# Anderson's bound from overlapping clusters, with boundary terms: 6 electrons in 5 orbitals of vinyl chloride with its C2–Cl bond stretched to 2.05 Å

Vinyl chloride (C₂H₃Cl, SMILES C=CCl, with its heavy atoms numbered from the left), with its C2–Cl bond stretched from 1.72 to 2.05 Å. Bond lengths in Å: C1–C2 1.32. We keep 6 electrons in 5 atom-centred combinations of RHF/cc-pVDZ orbitals, and freeze the other 26. They are 1 = sp(C1→C2), 2 = sp(C2→C1), 3 = p(Cl), 4 = sp(C2→Cl), 5 = sp(Cl→C2). Only the Coulomb integrals (pp|qq) and the larger exchange integrals (pq|pq) are kept, and the mean field of the others is included in h. Off-diagonal elements of h that are smaller than 40 millihartree are dropped.

H = Σ h_pq E_pq + ½ Σ (pq|rs) (E_pq E_rs − δ_qr E_ps), where E_pq = a†_p↑ a_q↑ + a†_p↓ a_q↓. It is defined by these rounded integrals, in units of 10 millihartree, with h_pq = h_qp and (pq|rs) = (qp|rs) = (rs|pq). Any others are zero.
h11 = −195, h22 = −230, h33 = −218, h44 = −238, h55 = −239, h12 = −63, h15 = −4, h24 = −8, h45 = −22
(11|11) = 84, (11|22) = 56, (11|33) = 19, (11|44) = 40, (11|55) = 22, (22|22) = 85, (22|33) = 23, (22|44) = 63, (22|55) = 28, (33|33) = 52, (33|44) = 28, (33|55) = 48, (44|44) = 72, (44|55) = 36, (55|55) = 60
(24|24) = 6, (35|35) = 4

Proved bounds are rounded outwards, and the gaps between them come from the printed numbers. Means, estimates and other approximate numbers below are rounded one at a time, so a list of them can miss its exact total in the last digit, and one that shows as zero may just be small. The bounds and gains that are used to compare choices come from unrounded coefficients, so a proof with rounded ones can differ from them. Choices that are combined are tuned again together, so their gains do not simply add.

The aim is to bound the lowest energy E of 6 electrons from below. If H is a sum of terms H_c on small clusters, and each has the lowest level e_c, then every H_c − e_c is a sum of squares, and E ≥ Σ e_c. Let z1 = E_11 − 1 be the excess of electrons in orbital 1, S1 its spin, T12 = E_12 + E_21 a hop and P12 = (E_12² + E_21²)/2 a pair hop, and so on.

## A trial state

For an upper bound use a Gutzwiller state ψ. Start from the determinant with these molecular orbitals, given as unnormalized combinations of orbitals 1 to 5:
two electrons in each of (50, 46, 0, 2, −1), (0, 0, 1, 0, 0) and (0, 0, 0, 13, 25)
Expand it in occupations of the original orbitals, and multiply each term by g_p for every doubly occupied p, with g = (0.8, 1, 0.7, 1, 0.55).
Summing exactly over its determinants gives ⟨z⟩ ≈ (−0.03, 0.02, 1.00, −0.25, 0.25) and E ≤ −958.73.

## Making H short-ranged

Choose a few clusters so that every hop and exchange integral lies in one, preferring those whose couplings are strong and share an orbital: A = {1, 2, 4}, B = {1, 2, 5}, C = {2, 4, 5} and D = {3, 4, 5}. We allow at most four clusters of three orbitals, and stop sooner if an extra one would add little in that respect.
In terms of the z, H has the constant −762, the linear terms −16 z1 − 20.5 z2 − 76 z3 − 38 z4 − 77 z5, and the repulsion ½ Σ J_pq z_p z_q, with J_pq = (pp|qq) − ½ (pq|pq) for p ≠ q and J_pp = (pp|pp). An exchange integral also contributes (pq|pq)(P_pq − 2 S_p·S_q). The repulsion reaches beyond the clusters, so split it into a part that fits inside them and a long-ranged part W(z) that is a sum of squares when the charges add up to zero. The more is kept inside, the less is lost with W. Tuned numerically for clusters that share each term equally, and rounded, the part inside is
16.2 z1² + 11.4 z2² − 3.7 z3² + 17.9 z4² + 4.1 z5² − 0.8 z1 z2 + 9.2 z1 z4 − 3.4 z1 z5 + 24.6 z2 z4 − 1.6 z2 z5 − 13.8 z3 z4 − 8.6 z3 z5 − 5.6 z4 z5
Exact elimination shows that the rest, W, is nonnegative for charges that add up to zero. So W(z − m) ≥ 0 for m = (0, 0, 1, −0.2, 0.2), which is near ⟨z⟩ and has the same sum as z. Dropping that square leaves W(z) − W(z − m), which has at most a constant and terms that are linear in z. Since Σ z = 1, we can also take a tuned chemical potential μ = −12.4 from every linear term and put it in the constant, which matters because the number of electrons in a cluster is not fixed. Then
H ≥ −806.756 + 14.32 z1 + 13.74 z2 − 1.64 z3 + 17.28 z4 − 7.96 z5 + 16.2 z1² + 11.4 z2² − 3.7 z3² + 17.9 z4² + 4.1 z5² − 0.8 z1 z2 + 9.2 z1 z4 − 3.4 z1 z5 + 24.6 z2 z4 − 1.6 z2 z5 − 13.8 z3 z4 − 8.6 z3 z5 − 5.6 z4 z5 − 63 T12 − 4 T15 − 8 T24 − 12 S2·S4 + 6 P24 − 8 S3·S5 + 4 P35 − 22 T45

## Equal shares

Divide each term about equally among the clusters that contain it:
HA = 7.2 z1 + 4.6 z2 + 5.8 z4 + 8.1 z1² + 3.8 z2² + 6 z4² − 0.4 z1 z2 − 31.5 T12 + 9.2 z1 z4 + 12.3 z2 z4 − 4 T24 − 6 S2·S4 + 3 P24
HB = 7.12 z1 + 4.6 z2 − 2.7 z5 + 8.1 z1² + 3.8 z2² + 1.4 z5² − 0.4 z1 z2 − 31.5 T12 − 3.4 z1 z5 − 4 T15 − 0.8 z2 z5
HC = 4.54 z2 + 5.8 z4 − 2.7 z5 + 3.8 z2² + 6 z4² + 1.4 z5² + 12.3 z2 z4 − 4 T24 − 6 S2·S4 + 3 P24 − 0.8 z2 z5 − 2.8 z4 z5 − 11 T45
HD = −1.64 z3 + 5.68 z4 − 2.56 z5 − 3.7 z3² + 5.9 z4² + 1.3 z5² − 13.8 z3 z4 − 8.6 z3 z5 − 8 S3·S5 + 4 P35 − 2.8 z4 z5 − 11 T45

| cluster | lowest level, rounded down, with its three best numbers of electrons |
| --- | --- |
| A | −57.79 with 2 (singlet); −57.78 with 3 (doublet); −45.95 with 4 (singlet) |
| B | −53.9 with 2 (singlet); −57.67 with 3 (doublet); −58.86 with 4 (singlet) |
| C | −19.96 with 2 (singlet); −20.05 with 3 (doublet); −17.43 with 4 (singlet) |
| D | −23.18 with 0 (singlet); −23.08 with 1 (doublet); −23.09 with 4 (singlet) |

So E ≥ −806.756 − 57.79 − 58.86 − 20.05 − 23.18 = −966.636.

## Where the clusters disagree

The bound can be low because we dropped a square, or because the separate ground states of the clusters fail to fit together into one state of all the electrons. To fit, they must at least agree about the orbitals that they share. We compare seven types of operator on those orbitals: charges, squared charges, products of charges, hops, spin couplings, pair hops and hops times charges, by which we mean (z_p + z_q) T_pq. Here are the means in those ground states, for up to three operators of each type, on which they differ most.

| operator | in each cluster | in ψ |
| --- | --- | --- |
| z2 | 0.07 in A, 0.01 in B, −0.09 in C | 0.02 |
| z4 | −0.98 in A, −0.18 in C, −1.00 in D | −0.25 |
| z5 | 0.99 in B, 0.27 in C, −1.00 in D | 0.25 |
| z2² | 0.46 in A, 0.45 in B, 0.14 in C | 0.45 |
| z4² | 0.98 in A, 0.45 in C, 1.00 in D | 0.41 |
| z5² | 0.99 in B, 0.45 in C, 1.00 in D | 0.41 |
| T24 | 0.29 in A, 0.67 in C | 0.07 |
| P24 | −0.02 in A, 0.06 in C | 0.00 |
| (z2 + z4) T24 | −0.15 in A, −0.23 in C | 0.00 |
| z2 z5 | 0.00 in B, −0.07 in C | 0.01 |
| T25 | −0.20 in B, −0.16 in C | −0.05 |
| P25 | 0.00 in B, −0.04 in C | 0.00 |
| (z2 + z5) T25 | −0.11 in B, 0.27 in C | −0.01 |
| z4 z5 | −0.38 in C, 1.00 in D | −0.41 |
| T45 | 1.77 in C, 0.00 in D | 1.86 |
| S4·S5 | −0.36 in C, 0.00 in D | −0.44 |
| P45 | 0.31 in C, 0.00 in D | 0.32 |
| (z4 + z5) T45 | 0.09 in C, 0.00 in D | 0.00 |

Adding x times an operator to one cluster and taking it from another leaves the sum unchanged. To first order it raises the bound by x times the difference of the means, so it should be added where its mean is larger. But that holds only until another level of a cluster becomes its lowest, which can be almost at once, as tuning μ tends to leave two levels nearly tied. So the means are only a guide. Even operators that aren't in H can be moved.

Here is the bound when some types of operator may be moved in the best way, with μ and the split of the repulsion tuned again each time (computed, not proved). With exactly equal shares it is about −966.36, and all the types together would give about −960.22. To find which of them matter, add them one at a time, best first. Stop at four, or once all the rest would gain less than 1 millihartree or 8% of the remaining gap to the upper bound. Besides rounding, two things can make a proof fall short of these bounds: its tuning favours small coefficients, and leaves W a safety margin.

Alone: charges, −962.34; squared charges, −964.46; products of charges, −965.93; hops, −965.71; spin couplings, −966.16; pair hops, −966.25; hops times charges, −965.71. Take the charges.

Adding next: squared charges, −960.78; products of charges, −961.80; hops, −961.77; spin couplings, −962.00; pair hops, −962.24; hops times charges, −962.18. Take the squared charges.

Adding next: products of charges, −960.60; hops, −960.39; spin couplings, −960.52; pair hops, −960.57; hops times charges, −960.73. Take the hops.

Adding next: products of charges, −960.28; spin couplings, −960.30; pair hops, −960.34; hops times charges, −960.38. Take the products of charges.

## A second bound

Tuned again for that choice, and rounded, the part inside is
25.9 z1² + 22.4 z2² + 23 z3² + 10.9 z4² + 19 z5² + 19.9 z1 z2 − 1.1 z1 z4 − 5 z1 z5 + 14.9 z2 z4 − 3 z2 z5 + 32.1 z3 z5
Exact elimination shows that the new W is also nonnegative for charges that add up to zero. With the same m, and μ = −16.8,
H ≥ −778.984 + 16.98 z1 + 16.48 z2 − 56.02 z3 + 3.96 z4 − 49.1 z5 + 25.9 z1² + 22.4 z2² + 23 z3² + 10.9 z4² + 19 z5² + 19.9 z1 z2 − 1.1 z1 z4 − 5 z1 z5 + 14.9 z2 z4 − 3 z2 z5 + 32.1 z3 z5 − 63 T12 − 4 T15 − 8 T24 − 12 S2·S4 + 6 P24 − 8 S3·S5 + 4 P35 − 22 T45

Letting the charges, squared charges, hops and products of charges move, and rounding, gives
HA = 4 z1 + 3.4 z2 − 0.1 z4 + 12.9 z1² + 14.1 z2² + 0.3 z4² + 10 z1 z2 − 37.7 T12 − 1.1 z1 z4 + 5.9 z2 z4 − 5.3 T24 − 6 S2·S4 + 3 P24
HB = 12.98 z1 + 12 z2 + 13 z1² + 8.3 z2² + 0.2 z5² + 9.9 z1 z2 − 25.3 T12 − 5 z1 z5 − 4 T15 − 7.9 z2 z5 + 0.6 T25
HC = 1.08 z2 + 4.1 z4 − 16.8 z5 + 10.6 z4² + 18.6 z5² + 9 z2 z4 − 2.7 T24 − 6 S2·S4 + 3 P24 + 4.9 z2 z5 − 0.6 T25 − 22 T45
HD = −56.02 z3 − 0.04 z4 − 32.3 z5 + 23 z3² + 0.2 z5² + 32.1 z3 z5 − 8 S3·S5 + 4 P35

| cluster | lowest level, rounded down, with its three best numbers of electrons |
| --- | --- |
| A | −68.01 with 2 (singlet); −68.06 with 3 (doublet); −68.01 with 4 (singlet) |
| B | −45.71 with 2 (singlet); −45.68 with 3 (doublet); −45.65 with 4 (singlet) |
| C | −34.75 with 2 (singlet); −34.71 with 3 (doublet); −34.6 with 4 (singlet) |
| D | −33.02 with 4 (singlet); −33.06 with 5 (doublet); −33.06 with 6 (singlet) |

So E ≥ −778.984 − 68.06 − 45.71 − 34.75 − 33.06 = −960.564.

The lower bound is at most 1.84 below the upper bound. Evaluating each nonnegative part in ψ shows where that slack lies.

| part | slack |
| --- | --- |
| the dropped square W(z − m) | 0.08 |
| cluster A, above its lowest level | 0.51 |
| cluster B, above its lowest level | 0.76 |
| cluster C, above its lowest level | 0.40 |
| cluster D, above its lowest level | 0.08 |
| rounding of the total and of the rows above | 0.01 |

## Result

So, rounding outwards, −960.57 ≤ E ≤ −958.73 is proved for this Hamiltonian. The window is 1.84 wide (about 18 millihartree). Diagonalizing in floating point gives E ≈ −959.01, which isn't part of the proof.

# The same method for 6 electrons in 5 orbitals of vinyl chloride with its C2–Cl bond stretched to 2.45 Å

Vinyl chloride (C₂H₃Cl, SMILES C=CCl, with its heavy atoms numbered from the left), with its C2–Cl bond stretched from 1.72 to 2.45 Å. Bond lengths in Å: C1–C2 1.32. We keep 6 electrons in 5 atom-centred combinations of RHF/cc-pVDZ orbitals, and freeze the other 26. They are 1 = sp(C1→C2), 2 = sp(C2→C1), 3 = pz(Cl), 4 = sp(C2→Cl), 5 = p(Cl→C2). Only the Coulomb integrals (pp|qq) and the larger exchange integrals (pq|pq) are kept, and the mean field of the others is included in h. Off-diagonal elements of h that are smaller than 40 millihartree are dropped.

H = Σ h_pq E_pq + ½ Σ (pq|rs) (E_pq E_rs − δ_qr E_ps), where E_pq = a†_p↑ a_q↑ + a†_p↓ a_q↓. It is defined by these rounded integrals, in units of 10 millihartree, with h_pq = h_qp and (pq|rs) = (qp|rs) = (rs|pq). Any others are zero.
h11 = −187, h22 = −216, h33 = −208, h44 = −213, h55 = −218, h12 = −63, h24 = −7, h45 = −13
(11|11) = 84, (11|22) = 56, (11|33) = 17, (11|44) = 40, (11|55) = 19, (22|22) = 85, (22|33) = 20, (22|44) = 61, (22|55) = 24, (33|33) = 52, (33|44) = 24, (33|55) = 47, (44|44) = 66, (44|55) = 29, (55|55) = 54
(24|24) = 7, (35|35) = 3

The aim is to bound the lowest energy E of 6 electrons from below.

## A trial state

For an upper bound use a Gutzwiller state ψ. Start from the determinant with these molecular orbitals, given as unnormalized combinations of orbitals 1 to 5:
two electrons in each of (50, 46, 0, 4, −1), (0, 0, 1, 0, 0) and (−1, 1, 0, 18, 50)
Expand it in occupations of the original orbitals, and multiply each term by g_p for every doubly occupied p, with g = (0.8, 1, 0.7, 1, 0.35).
Summing exactly over its determinants gives ⟨z⟩ ≈ (−0.02, 0.02, 1.00, −0.26, 0.27) and E ≤ −890.25.

## Making H short-ranged

Choose a few clusters so that every hop and exchange integral lies in one, preferring those whose couplings are strong and share an orbital: A = {1, 2, 4}, B = {2, 4, 5} and C = {3, 4, 5}. We allow at most four clusters of three orbitals, and stop sooner if an extra one would add little in that respect.
In terms of the z, H has the constant −710, the linear terms −13 z1 − 16 z2 − 75.5 z3 − 29.5 z4 − 73.5 z5, and the repulsion ½ Σ J_pq z_p z_q, with J_pq = (pp|qq) − ½ (pq|pq) for p ≠ q and J_pp = (pp|pp). An exchange integral also contributes (pq|pq)(P_pq − 2 S_p·S_q). The repulsion reaches beyond the clusters, so split it into a part that fits inside them and a long-ranged part W(z) that is a sum of squares when the charges add up to zero. Tuned numerically for clusters that share each term equally, and rounded, the part inside is
10.9 z1² − 0.2 z2² − 2.7 z3² + 11.4 z4² + 6.5 z5² − 16.4 z1 z2 + 0.2 z1 z4 + 6.2 z2 z4 − 3.4 z2 z5 − 7.8 z3 z4 + 1.9 z3 z5 − 6.8 z4 z5
Exact elimination shows that the rest, W, is nonnegative for charges that add up to zero. So W(z − m) ≥ 0 for m = (0, 0, 1, −0.3, 0.3), which is near ⟨z⟩ and has the same sum as z. Dropping that square leaves W(z) − W(z − m), which has at most a constant and terms that are linear in z. Since Σ z = 1, we can also take a tuned chemical potential μ = −10.2 from every linear term and put it in the constant, which matters because the number of electrons in a cluster is not fixed. Then
H ≥ −753.007 + 7.96 z1 + 7.03 z2 − 4.36 z3 + 10.28 z4 − 18.14 z5 + 10.9 z1² − 0.2 z2² − 2.7 z3² + 11.4 z4² + 6.5 z5² − 16.4 z1 z2 + 0.2 z1 z4 + 6.2 z2 z4 − 3.4 z2 z5 − 7.8 z3 z4 + 1.9 z3 z5 − 6.8 z4 z5 − 63 T12 − 7 T24 − 14 S2·S4 + 7 P24 − 6 S3·S5 + 3 P35 − 13 T45

## Equal shares

Divide each term about equally among the clusters that contain it:
HA = 7.96 z1 + 3.5 z2 + 3.4 z4 + 10.9 z1² − 0.1 z2² + 3.8 z4² − 16.4 z1 z2 − 63 T12 + 0.2 z1 z4 + 3.1 z2 z4 − 3.5 T24 − 7 S2·S4 + 3.5 P24
HB = 3.53 z2 + 3.4 z4 − 9.1 z5 − 0.1 z2² + 3.8 z4² + 3.3 z5² + 3.1 z2 z4 − 3.5 T24 − 7 S2·S4 + 3.5 P24 − 3.4 z2 z5 − 3.4 z4 z5 − 6.5 T45
HC = −4.36 z3 + 3.48 z4 − 9.04 z5 − 2.7 z3² + 3.8 z4² + 3.2 z5² − 7.8 z3 z4 + 1.9 z3 z5 − 6 S3·S5 + 3 P35 − 3.4 z4 z5 − 6.5 T45

| cluster | lowest level, rounded down, with its three best numbers of electrons |
| --- | --- |
| A | −113.18 with 2 (singlet); −113.44 with 3 (doublet); −106.18 with 4 (singlet) |
| B | −13.83 with 2 (singlet); −13.82 with 3 (doublet); −13.78 with 4 (singlet) |
| C | −15.87 with 2 (singlet); −16.05 with 4 (singlet); −16.02 with 5 (doublet) |

So E ≥ −753.007 − 113.44 − 13.83 − 16.05 = −896.327.

## Where the clusters disagree

The bound can be low because we dropped a square, or because the separate ground states of the clusters fail to fit together into one state of all the electrons. Here are the means in those ground states, for up to three operators of each type, on which they differ most.

| operator | in each cluster | in ψ |
| --- | --- | --- |
| z2 | 0.03 in A, −0.94 in B | 0.02 |
| z4 | 0.00 in A, −0.21 in B, −0.09 in C | −0.26 |
| z5 | 0.15 in B, 0.09 in C | 0.27 |
| z2² | 0.45 in A, 0.94 in B | 0.45 |
| z4² | 0.00 in A, 0.38 in B, 0.33 in C | 0.35 |
| z2 z4 | 0.00 in A, 0.16 in B | −0.01 |
| T24 | 0.11 in A, 0.44 in B | 0.20 |
| (z2 + z4) T24 | 0.01 in A, −0.37 in B | −0.03 |
| T45 | 1.77 in B, 1.86 in C | 1.72 |
| S4·S5 | −0.46 in B, −0.50 in C | −0.48 |
| P45 | 0.28 in B, 0.31 in C | 0.23 |
| (z4 + z5) T45 | −0.04 in B, 0.00 in C | 0.00 |

Here is the bound when some types of operator may be moved in the best way, with μ and the split of the repulsion tuned again each time (computed, not proved). With exactly equal shares it is about −896.23, and all the types together would give about −890.56.

Alone: charges, −891.48; squared charges, −893.53; products of charges, −895.69; hops, −894.78; spin couplings, −895.58; pair hops, −896.13; hops times charges, −894.71. Take the charges.

Adding next: squared charges, −891.02; products of charges, −891.40; hops, −891.02; spin couplings, −891.37; pair hops, −891.46; hops times charges, −891.39. Take the hops.

Adding next: squared charges, −890.69; products of charges, −890.82; spin couplings, −890.82; pair hops, −890.90; hops times charges, −891.01. Take the squared charges.

Adding next: products of charges, −890.67; spin couplings, −890.60; pair hops, −890.66; hops times charges, −890.68. Take the spin couplings.

## A second bound

Tuned again for that choice, and rounded, the part inside is
22.6 z1² + 20.1 z2² + 28.3 z3² + 5.9 z4² + 27.3 z5² + 14.2 z1 z2 − 6.4 z1 z4 + 8.1 z2 z4 + 2 z2 z5 − 0.7 z3 z4 + 48.3 z3 z5 + 2.3 z4 z5
Exact elimination shows that the new W is also nonnegative for charges that add up to zero. With the same m, and μ = −14.8,
H ≥ −714.259 + 10.58 z1 + 10.58 z2 − 73.55 z3 + 1.75 z4 − 69.69 z5 + 22.6 z1² + 20.1 z2² + 28.3 z3² + 5.9 z4² + 27.3 z5² + 14.2 z1 z2 − 6.4 z1 z4 + 8.1 z2 z4 + 2 z2 z5 − 0.7 z3 z4 + 48.3 z3 z5 + 2.3 z4 z5 − 63 T12 − 7 T24 − 14 S2·S4 + 7 P24 − 6 S3·S5 + 3 P35 − 13 T45

Letting the charges, hops, squared charges and spin couplings move, and rounding, gives
HA = 10.58 z1 + 9.9 z2 − 0.1 z4 + 22.6 z1² + 20 z2² + 0.3 z4² + 14.2 z1 z2 − 63 T12 − 6.4 z1 z4 + 4 z2 z4 − 6 T24 − 11.8 S2·S4 + 3.5 P24
HB = 0.68 z2 + 1.8 z4 − 17.2 z5 + 0.1 z2² + 4.4 z4² + 20.7 z5² + 4.1 z2 z4 − T24 − 2.2 S2·S4 + 3.5 P24 + 2 z2 z5 + 1.1 z4 z5 − 11 T45 + 2.7 S4·S5
HC = −73.55 z3 + 0.05 z4 − 52.49 z5 + 28.3 z3² + 1.2 z4² + 6.6 z5² − 0.7 z3 z4 + 48.3 z3 z5 − 6 S3·S5 + 3 P35 + 1.2 z4 z5 − 2 T45 − 2.7 S4·S5

| cluster | lowest level, rounded down, with its three best numbers of electrons |
| --- | --- |
| A | −113.19 with 2 (singlet); −113.18 with 3 (doublet); −113.15 with 4 (singlet) |
| B | −17.14 with 2 (singlet); −17.16 with 3 (doublet); −17.18 with 4 (singlet) |
| C | −46.11 with 3 (doublet); −46.05 with 4 (singlet); −45.98 with 5 (doublet) |

So E ≥ −714.259 − 113.19 − 17.18 − 46.11 = −890.739.

The lower bound is at most 0.49 below the upper bound.

| part | slack |
| --- | --- |
| the dropped square W(z − m) | 0.03 |
| cluster A, above its lowest level | 0.23 |
| cluster B, above its lowest level | 0.13 |
| cluster C, above its lowest level | 0.09 |
| rounding of the total and of the rows above | 0.01 |

## Result

So, rounding outwards, −890.74 ≤ E ≤ −890.25 is proved for this Hamiltonian. The window is 0.49 wide (about 4.9 millihartree). Diagonalizing in floating point gives E ≈ −890.56, which isn't part of the proof.

# The same method for 6 electrons in 5 orbitals of vinyl chloride with its C2–Cl bond stretched to 3.65 Å

Vinyl chloride (C₂H₃Cl, SMILES C=CCl, with its heavy atoms numbered from the left), with its C2–Cl bond stretched from 1.72 to 3.65 Å. Bond lengths in Å: C1–C2 1.32. We keep 6 electrons in 5 atom-centred combinations of RHF/cc-pVDZ orbitals, and freeze the other 26. They are 1 = sp(C1→C2), 2 = sp(C2→C1), 3 = pz(Cl), 4 = p(C2→Cl), 5 = p(Cl→C2). Only the Coulomb integrals (pp|qq) and the larger exchange integrals (pq|pq) are kept, and the mean field of the others is included in h.

H = Σ h_pq E_pq + ½ Σ (pq|rs) (E_pq E_rs − δ_qr E_ps), where E_pq = a†_p↑ a_q↑ + a†_p↓ a_q↓. It is defined by these rounded integrals, in units of 10 millihartree, with h_pq = h_qp and (pq|rs) = (qp|rs) = (rs|pq). Any others are zero.
h11 = −171, h22 = −190, h33 = −189, h44 = −176, h55 = −188, h12 = −63, h14 = 4, h24 = −7, h45 = −6
(11|11) = 84, (11|22) = 56, (11|33) = 12, (11|44) = 40, (11|55) = 14, (22|22) = 85, (22|33) = 14, (22|44) = 61, (22|55) = 16, (33|33) = 52, (33|44) = 16, (33|55) = 45, (44|44) = 62, (44|55) = 18, (55|55) = 49
(24|24) = 7, (35|35) = 3

The aim is to bound the lowest energy E of 6 electrons from below.

## A trial state

For an upper bound use a Gutzwiller state ψ. Start from the determinant with these molecular orbitals, given as unnormalized combinations of orbitals 1 to 5:
two electrons in each of (25, 23, 0, 1, 0), (0, 0, 1, 0, 0) and (−1, 0, 0, 9, 50)
Expand it in occupations of the original orbitals, and multiply each term by g_p for every doubly occupied p, with g = (0.85, 0.95, 1, 0.9, 0.15).
Summing exactly over its determinants gives ⟨z⟩ ≈ (0.03, −0.02, 1.00, −0.25, 0.24) and E ≤ −798.04.

## Making H short-ranged

Choose a few clusters so that every hop and exchange integral lies in one, preferring those whose couplings are strong and share an orbital: A = {1, 2, 4}, B = {2, 4, 5} and C = {3, 4, 5}. We allow at most four clusters of three orbitals, and stop sooner if an extra one would add little in that respect.
In terms of the z, H has the constant −627, the linear terms −7 z1 − 4 z2 − 77.5 z3 − 13.5 z4 − 72 z5, and the repulsion ½ Σ J_pq z_p z_q, with J_pq = (pp|qq) − ½ (pq|pq) for p ≠ q and J_pp = (pp|pp). An exchange integral also contributes (pq|pq)(P_pq − 2 S_p·S_q). The repulsion reaches beyond the clusters, so split it into a part that fits inside them and a long-ranged part W(z) that is a sum of squares when the charges add up to zero. Tuned numerically for clusters that share each term equally, and rounded, the part inside is
20.5 z1² + 3.4 z2² − 3.2 z3² + 12.4 z4² + 8.6 z5² − 2.2 z1 z2 + 5.8 z1 z4 + 6.5 z2 z4 − 7.3 z2 z5 − 3.9 z3 z4 + 4.2 z3 z5 − 6.2 z4 z5
Exact elimination shows that the rest, W, is nonnegative for charges that add up to zero. So W(z − m) ≥ 0 for m = (0, 0, 1, −0.2, 0.2), which is near ⟨z⟩ and has the same sum as z. Dropping that square leaves W(z) − W(z − m), which has at most a constant and terms that are linear in z. Since Σ z = 1, we can also take a tuned chemical potential μ = −10 from every linear term and put it in the constant, which matters because the number of electrons in a cluster is not fixed. Then
H ≥ −670.492 + 10.96 z1 + 14.46 z2 − 5.22 z3 + 13.8 z4 − 21.18 z5 + 20.5 z1² + 3.4 z2² − 3.2 z3² + 12.4 z4² + 8.6 z5² − 2.2 z1 z2 + 5.8 z1 z4 + 6.5 z2 z4 − 7.3 z2 z5 − 3.9 z3 z4 + 4.2 z3 z5 − 6.2 z4 z5 − 63 T12 + 4 T14 − 7 T24 − 14 S2·S4 + 7 P24 − 6 S3·S5 + 3 P35 − 6 T45

## Equal shares

Divide each term about equally among the clusters that contain it:
HA = 10.96 z1 + 7.2 z2 + 4.6 z4 + 20.5 z1² + 1.7 z2² + 4.1 z4² − 2.2 z1 z2 − 63 T12 + 5.8 z1 z4 + 4 T14 + 3.3 z2 z4 − 3.5 T24 − 7 S2·S4 + 3.5 P24
HB = 7.26 z2 + 4.6 z4 − 10.6 z5 + 1.7 z2² + 4.1 z4² + 4.3 z5² + 3.2 z2 z4 − 3.5 T24 − 7 S2·S4 + 3.5 P24 − 7.3 z2 z5 − 3.1 z4 z5 − 3 T45
HC = −5.22 z3 + 4.6 z4 − 10.58 z5 − 3.2 z3² + 4.2 z4² + 4.3 z5² − 3.9 z3 z4 + 4.2 z3 z5 − 6 S3·S5 + 3 P35 − 3.1 z4 z5 − 3 T45

| cluster | lowest level, rounded down, with its three best numbers of electrons |
| --- | --- |
| A | −114.93 with 2 (singlet); −114.91 with 3 (doublet); −106.69 with 4 (singlet) |
| B | −9.63 with 2 (singlet); −9.6 with 3 (doublet); −9.55 with 4 (singlet) |
| C | −11.65 with 2 (singlet); −11.61 with 4 (singlet); −11.62 with 5 (doublet) |

So E ≥ −670.492 − 114.93 − 9.63 − 11.65 = −806.702.

## Where the clusters disagree

The bound can be low because we dropped a square, or because the separate ground states of the clusters fail to fit together into one state of all the electrons. Here are the means in those ground states, for up to three operators of each type, on which they differ most.

| operator | in each cluster | in ψ |
| --- | --- | --- |
| z2 | 0.01 in A, −0.87 in B | −0.02 |
| z4 | −1.00 in A, −0.19 in B, −0.91 in C | −0.25 |
| z5 | 0.07 in B, 0.83 in C | 0.24 |
| z2² | 0.45 in A, 0.87 in B | 0.45 |
| z4² | 1.00 in A, 0.27 in B, 0.91 in C | 0.27 |
| z5² | 0.15 in B, 0.91 in C | 0.26 |
| z2 z4 | −0.01 in A, 0.07 in B | 0.00 |
| T24 | −0.02 in A, 0.63 in B | 0.13 |
| (z2 + z4) T24 | 0.01 in A, −0.59 in B | −0.03 |
| z4 z5 | −0.15 in B, −0.83 in C | −0.26 |
| T45 | 1.32 in B, 0.81 in C | 1.46 |
| S4·S5 | −0.54 in B, −0.07 in C | −0.55 |
| P45 | 0.13 in B, 0.05 in C | 0.10 |
| (z4 + z5) T45 | −0.05 in B, 0.00 in C | 0.00 |

Here is the bound when some types of operator may be moved in the best way, with μ and the split of the repulsion tuned again each time (computed, not proved). With exactly equal shares it is about −806.53, and all the types together would give about −798.40.

Alone: charges, −799.63; squared charges, −802.00; products of charges, −806.00; hops, −804.49; spin couplings, −805.62; pair hops, −806.47; hops times charges, −804.38. Take the charges.

Adding next: squared charges, −799.20; products of charges, −799.49; hops, −798.95; spin couplings, −799.42; pair hops, −799.62; hops times charges, −799.39. Take the hops.

Adding next: squared charges, −798.76; products of charges, −798.80; spin couplings, −798.57; pair hops, −798.87; hops times charges, −798.94. Take the spin couplings.

Adding next: squared charges, −798.45; products of charges, −798.49; pair hops, −798.54; hops times charges, −798.57. Take the squared charges.

## A second bound

Tuned again for that choice, and rounded, the part inside is
16.1 z1² + 14.6 z2² + 39.3 z3² + 2.7 z4² + 36.1 z5² + 2.3 z1 z2 − 13.9 z1 z4 + 1.6 z2 z4 + 1.2 z3 z4 + 68.5 z3 z5 + 1.4 z4 z5
Exact elimination shows that the new W is also nonnegative for charges that add up to zero. With the same m, and μ = −10.8,
H ≥ −616.544 + 7.82 z1 + 12.82 z2 − 101.26 z3 + 4.1 z4 − 94.16 z5 + 16.1 z1² + 14.6 z2² + 39.3 z3² + 2.7 z4² + 36.1 z5² + 2.3 z1 z2 − 13.9 z1 z4 + 1.6 z2 z4 + 1.2 z3 z4 + 68.5 z3 z5 + 1.4 z4 z5 − 63 T12 + 4 T14 − 7 T24 − 14 S2·S4 + 7 P24 − 6 S3·S5 + 3 P35 − 6 T45

Letting the charges, hops, spin couplings and squared charges move, and rounding, gives
HA = 7.82 z1 + 12.5 z2 + z4 + 16.1 z1² + 14.5 z2² + 0.6 z4² + 2.3 z1 z2 − 63 T12 − 13.9 z1 z4 + 4 T14 + 0.8 z2 z4 − 6.5 T24 − 13.1 S2·S4 + 3.5 P24
HB = 0.32 z2 + 3.9 z4 − 13.6 z5 + 0.1 z2² + 2.1 z4² + 18.1 z5² + 0.8 z2 z4 − 0.5 T24 − 0.9 S2·S4 + 3.5 P24 + 0.7 z4 z5 − 3.5 T45 + 2.7 S4·S5
HC = −101.26 z3 − 0.8 z4 − 80.56 z5 + 39.3 z3² + 18 z5² + 1.2 z3 z4 + 68.5 z3 z5 − 6 S3·S5 + 3 P35 + 0.7 z4 z5 − 2.5 T45 − 2.7 S4·S5

| cluster | lowest level, rounded down, with its three best numbers of electrons |
| --- | --- |
| A | −113.52 with 2 (singlet); −113.55 with 3 (doublet); −113.62 with 4 (singlet) |
| B | −5.83 with 2 (singlet); −5.81 with 3 (doublet); −5.87 with 4 (singlet) |
| C | −62.66 with 3 (doublet); −62.67 with 4 (triplet); −62.66 with 5 (doublet) |

So E ≥ −616.544 − 113.62 − 5.87 − 62.67 = −798.704.

The lower bound is at most 0.67 below the upper bound.

| part | slack |
| --- | --- |
| the dropped square W(z − m) | 0.07 |
| cluster A, above its lowest level | 0.39 |
| cluster B, above its lowest level | 0.13 |
| cluster C, above its lowest level | 0.07 |
| rounding of the total and of the rows above | 0.01 |

## Result

So, rounding outwards, −798.71 ≤ E ≤ −798.04 is proved for this Hamiltonian. The window is 0.67 wide (about 6.7 millihartree). Diagonalizing in floating point gives E ≈ −798.40, which isn't part of the proof.